C–D stretches of the oxiranyl radical, deuterated, with 4 quanta

In the oxiranyl radical (SMILES [CH]1CO1), take 2 C–D bonds that share their C atom (with D in place of H), namely those of the CD₂ group, and no other motion. With Δrᵢ a bond's extension and Morse parameters a = (1.94, 1.95) Å⁻¹, let xᵢ = aᵢΔrᵢ ∈ ℝ, pᵢ = −i∂/∂xᵢ and yᵢ = 1 − exp(−xᵢ). Masses, angles and B3LYP/def2-SVP force constants, rounded, give in cm⁻¹

H = 36.8p₁² + 37.2p₂² − 4.58p₁p₂ + 36400y₁² + 35700y₂² + 340y₁y₂.

With eigenvalues E₀ ≤ E₁ ≤ … counted by multiplicity, enclose the cluster E₁₀ to E₁₄, in which the bonds share 4 quanta. All claims are about this model, not about experiment.

Bounds, including derived ones and the highest Ritz value, are rounded outwards (lower ones down, upper ones up), and the fraction paid for each cross term is rounded up. Percentages come from the printed numbers.

Uncoupled, the Morse levels are 2314.753(v + ½) − 36.8(v + ½)² for bond 1 and 2304.812(v + ½) − 37.2(v + ½)² for bond 2. In products of those states the cluster's diagonal energies are 10815.1 for |40⟩; 11026.2 for |31⟩; 11088.6 for |22⟩; 11002.3 for |13⟩; 10767.3 for |04⟩. Moving one quantum gives elements such as ⟨40|H|31⟩ = −116.2, ⟨31|H|22⟩ = −142.5 and ⟨13|H|04⟩ = −116.0; for harmonic bonds 1 and 2 with a single quantum it would be −2.29·31.21 + 170/31.21 = −66.0, where 31.21 is the geometric mean of √(36400/36.8) and √(35700/37.2). The eigenvalues of this block are the usual local-mode estimate, and are not bounds.

To count levels, pay for each cross term out of its two squares (2|ab| ≤ a² + b²). That leaves 0.938 of the pᵢ² terms and 0.995 of the yᵢ² terms, so H is at least a sum of Morse oscillators with levels 2236.236(v + ½) − 34.5184(v + ½)² for bond 1 and 2226.632(v + ½) − 34.8936(v + ½)² for bond 2. It gives E₁₀ ≥ 10422.7, which is 275 too low. But it has just 15 states with at most 4 quanta, and the lowest of the others, |05⟩, proves E₁₅ ≥ 12300.4.

That is 1032 above the highest Ritz value in those 15 products, 11268.68, so Temple's inequality, with that Ritz vector's variance, gives E₁₄ ≥ 11230.08. For the other levels it would divide by spacings inside the cluster. Lehmann's method needs only the outer gap: if (H − λ)(H − 12300.4) is negative on a j-dimensional space, then E_(15−j) > λ. The table gives the distance between Lehmann's and Ritz's bounds before rounding (but with their floating-point margins), for three levels and for the widest in the cluster, which is also given relative to the cluster's spread of 561.

quanta in the basis | functions | E₀ | E₁₀ | E₁₄ | widest | widest/spread | time
≤ 4 | 15 | 0.00015 | 20 | 38 | 38 | 6.8% | 30 ms
≤ 6 | 28 | 2.6×10⁻⁶ | 3.8 | 1.5 | 4.3 | 0.77% | 30 ms
≤ 8 | 45 | 4.2×10⁻⁷ | 0.033 | 0.054 | 0.067 | 0.012% | 40 ms
≤ 10 | 66 | 4.7×10⁻⁷ | 0.0014 | 0.0015 | 0.0021 | 0.00037% | 40 ms

The best enclosures are 2290.11438 ≤ E₀ ≤ 2290.11439 and the following. The last column is the Ritz state's weight on products with all quanta in one bond, uncertified.

level | enclosure | block's eigenvalue | which is | weight
E₁₀ | [10697.6055, 10697.6070] | 10703.49 | too high | 0.71
E₁₁ | [10746.4535, 10746.4551] | 10752.48 | too high | 0.78
E₁₂ | [10902.9993, 10903.0015] | 10909.77 | too high | 0.34
E₁₃ | [11062.4954, 11062.4974] | 11068.96 | too high | 0.15
E₁₄ | [11258.9713, 11258.9729] | 11264.77 | too high | 0.02

The same calculation encloses the lower clusters. The lowest 2 levels of a cluster span [126.33, 126.34] with 1 quantum, [95.695, 95.696] with 2, [65.396, 65.397] with 3 and [48.846, 48.850] with 4. So for these C–D bonds the span provably shrinks from 1 to 4 quanta.

Gaps and ratios use the printed bounds unless stated. Intermediate decimals and uncertified values are each rounded from full precision.